Weighted clusters for the spin-1/2 J–Q model on the diamond-decorated body-centred cubic lattice, J = (1, 1), Q = 0.5

Spins 1/2 sit on the infinite body-centred cubic lattice with every bond replaced by a bonded pair of sites, each joined to both its ends. Its 3D cell has nine sites (A, B1 to B8), and B1(1,0,0) is B1 shifted by (1,0,0) cells. Each cell's 20 bonds form two symmetry classes:
class 1, J₁ = 1: A–B1, A–B1(1,0,0), A–B2, A–B2(−1,−1,−1), A–B3, A–B3(0,0,1), A–B4, A–B4(0,1,0), A–B5, A–B5(0,0,1), A–B6, A–B6(0,1,0), A–B7, A–B7(1,0,0), A–B8, A–B8(−1,−1,−1) (making a connected net)
class 2, J₂ = 1: B1–B7, B2–B8, B3–B5, B4–B6 (making dimers)
H = Σ J Sᵢ·Sⱼ − Q Σ R counts each bond once, with Q = 0.5 and ħ = 1. Each cell has a term R on the rings A–B1(1,0,0)–A(1,0,0)–B7(1,0,0), A–B2–A(1,1,1)–B8, A–B3(0,0,1)–A(0,0,1)–B5(0,0,1) and A–B4(0,1,0)–A(0,1,0)–B6(0,1,0). On a ring 1–2–3–4, R = Π₁₂Π₃₄ + Π₁₄Π₂₃, with the singlet projector Πᵢⱼ = 1/4 − Sᵢ·Sⱼ. Bound the ground-state energy per site, e.

Bounds are rounded outwards (lower ones down, upper ones up). Unless stated otherwise, gaps and percentages come from the printed numbers.

Let c₁, c₂ be the means of ⟨S·S⟩ over each class and r that of ⟨R⟩ over the rings. Then e = (16/9)c₁ + (4/9)c₂ − (2/9)r. One bond has S·S = −3/4, 1/4 at total spin 0, 1, with levels −0.75, 0.25. R lies between 0 and 3/2. Term by term, e ≥ −(8/3) × 0.75 = −2.0000.

Any state bounds e from above. These repeat a unit along the given cell vectors, perhaps with commuting or disjoint gates on top, so that interval arithmetic can evaluate them on the infinite lattice.
optimized unit | repeated by | e ≤
nine unentangled spins | (1,0,0) (0,1,0) (0,0,1) | −0.4444
one 16-site and one 11-site cluster | (1,1,−1) (1,0,1) (0,1,1) | −0.4814
one 16-site and one 11-site cluster joined by three 4-site gates | (1,1,−1) (1,0,1) (0,1,1) | −0.4949

For Anderson's cluster bound, spread one cell's total couplings, 16 for c₁, 4 for c₂ and −2 for r, over the matching terms in a cluster, to make an operator W. Averaged over its symmetry copies, ⟨W⟩ = 9e in the ground state, so e ≥ λ/9 for its lowest eigenvalue λ. The weights can be tuned, and other terms added with weights that cancel over equivalent places, since neither changes that average. These are six of 40 clusters tried with tuned weights, each the best trade-off of bound and simplicity in its size range, except V, picked as a weaker contrast:
I, a triangle with three of its 15 neighbours: A, B1, B7, A(−1,0,0), B1(1,0,0), B7(1,0,0)
II, B1 with its three neighbours and four further sites: B1, A(−1,0,0), B7, A, B1(−1,0,0), B3(−1,0,0), B4(−1,0,0), B8(−1,0,0)
III, B1 with its three neighbours and seven further sites: B1, A(−1,0,0), B7, A, B1(−1,0,0), B3(−1,0,0), B4(−1,0,0), B8(−1,0,0), B2(−1,0,0), B5(−1,0,0), B6(−1,0,0)
IV, a triangle with nine of its 15 neighbours and one further site: A, B1, B7, A(−1,0,0), B1(1,0,0), B7(1,0,0), A(1,0,0), B3(0,0,1), B4(0,1,0), B5(0,0,1), B6(0,1,0), B2(−1,−1,−1), B8(−1,−1,−1)
V, a triangle with seven of its 15 neighbours and three further sites: A, B1, B7, A(−1,0,0), B2, B3, B4, B5, B6, B8, A(0,−1,0), A(0,0,−1), A(1,1,1)
VI, a triangle with nine of its 15 neighbours and four further sites: A, B1, B7, A(−1,0,0), B1(1,0,0), B7(1,0,0), A(1,0,0), B3(0,0,1), B4(0,1,0), B5(0,0,1), B6(0,1,0), B2(−1,−1,−1), B8(−1,−1,−1), A(0,1,0), A(0,0,1), A(−1,−1,−1)

The table has certified lower bounds on e, with the number of free weights in brackets. The gap is from a row's best bound to the best trial state's energy, relative to 0.4671, that state's depth below the infinite-temperature energy −1/36.
cluster | sites | bonds by class | equal weights | tuned weights | added pair terms | added four-site terms | gap | seconds
I | 6 | 6+2 | −1.0371 | −0.7519 (3) | none free | −0.7491 (6) | 54% | 0.1
II | 8 | 8+1 | −0.7855 | −0.7384 (5) | −0.7384 (6) | −0.7384 (9) | 52% | 0.2
III | 11 | 11+4 | −0.8893 | −0.5874 (7) | −0.5873 (13) | −0.5816 (99) | 19% | 3
IV | 13 | 14+5 | −0.8322 | −0.5641 (7) | −0.5630 (11) | −0.5611 (67) | 14% | 43
V | 13 | 16+4 | −0.7741 | −0.5904 (1) | none free | none free | 20% | 1
VI | 16 | 20+5 | −0.7515 | −0.5605 (9) | −0.5605 (18) | not run | 14% | 23
On VI, tuned weights close 74% of the gap from −0.7515 and added pair terms none. The 11 sites of III beat the 13 of V by 0.0088.

Number the sites of IV from 1 to 13. Each row's terms share its weight evenly.
for | terms | equal weight | mean in a ground state of that W | tuned weight
c₁ | 1–2, 1–3 | 16/7 | −0.345 | 2.88
c₁ | 1–5, 1–6 | 16/7 | −0.345 | 2.88
c₁ | 1–8, 1–9, 1–10, 1–11, 1–12, 1–13 | 48/7 | 0.000 | 12.48
c₁ | 2–4, 3–4 | 16/7 | −0.498 | −1.13
c₁ | 5–7, 6–7 | 16/7 | −0.498 | −1.11
c₂ | 2–3 | 0.8 | 0.250 | 0.61
c₂ | 5–6 | 0.8 | 0.250 | 0.52
c₂ | 8–10, 9–11, 12–13 | 2.4 | −0.750 | 2.87
r | 4–2–1–3 | −1 | 1.118 | −1
r | 1–5–7–6 | −1 | 1.118 | −1
Equal weights let c₁ be −0.498 on 2–4 but 0.000 on the equivalent 1–8. Tuning gives these two terms the weights −0.57 and 2.1, and both means become −0.297 in a mixture of the tuned W's lowest states. For total Sᶻ = 5/2, 7/2, 9/2, 11/2, 13/2, W's lowest levels are −5.0782, −5.0782, −5.0782, −5.0558, 5.0000, and no other sector goes below the least of them. With these rounded weights, interval Cholesky factorization proves W ≥ −5.0783, so e ≥ −0.5643. The table's −0.5641 comes from a separate certificate, with the weights tuned to seven decimals.

That optimum still tells apart operators that the lattice makes equivalent. Added terms equalize the sets (a) and (b) in turn, each the best of up to four tried, using two of the four further free weights.
set | added terms | mean just before its turn | weight
(a) | S·S on 5–8, 5–9, 5–13, 6–10, 6–11, 6–12 | 0.248 | −3.013
(a) | S·S on 8–9, 8–13, 9–13, 10–11, 10–12, 11–12 | 0.250 | 3.013
(b) | S·S on 5–10, 5–11, 5–12, 6–8, 6–9, 6–13 | 0.246 | −3.013
(b) | S·S on 8–11, 8–12, 9–10, 9–12, 10–13, 11–13 | 0.249 | 3.013
The ten earlier weights are now 3.091, 2.671, 12.482, −0.914, −1.33, 0.769, 1.672, 1.559, −0.813, −1.187. With this rounding, W ≥ −5.0675, so e ≥ −0.5631, a gain of 0.0012. With unrounded weights, the two steps bring 28% and 72% of the gain. The table's −0.5630 comes from a separate certificate, with all eleven free weights tuned to seven decimals.

The best lower bound is the table's entry for VI with tuned weights, whose certificate isn't printed. So −0.5605 ≤ e ≤ −0.4949, which is 0.0505 to 0.1161 below the unentangled state's −0.4444. Diagonalizing 18 sites with periods (1,1,0) (1,0,1) (0,1,1) gives an uncertified −0.5165.
uncertified mean | optimum of cluster VI | best trial state | difference × coefficient in e
c₁ | −0.2989 | −0.2717 | 0.0484
c₂ | 0.2500 | 0.2495 | −0.0002
r | 0.6305 | 0.5526 | 0.0173
The last column adds up to 0.0655, which differs from cluster VI's gap of 0.0656 owing to rounding.

Retuning cluster IV, without added terms, at other values of Q gives these bounds, beside its uncertified means:
Q | e ≥ | c₁ | c₂ | r
−0.1 | −0.4077 | −0.15 | −0.36 | 0.32
0.1 | −0.4497 | −0.30 | 0.25 | 0.62
0.3 | −0.5061 | −0.30 | 0.25 | 0.64
0.7 | −0.6231 | −0.30 | 0.25 | 0.67
0.9 | −0.6830 | −0.29 | 0.25 | 0.68
1.3 | −0.8047 | −0.29 | 0.25 | 0.69
Used as a trial state at another Q, the original ground state has energy e + (−(4/9)r)(Q − 0.5), which can't be below that row's bound. Since e ≤ −0.4949, Q = 1.3 gives r ≤ (−0.8047 + 0.4949)/(−16/45) ≤ 0.872 and Q = −0.1 gives r ≥ (−0.4077 + 0.4949)/(4/15) ≥ 0.327.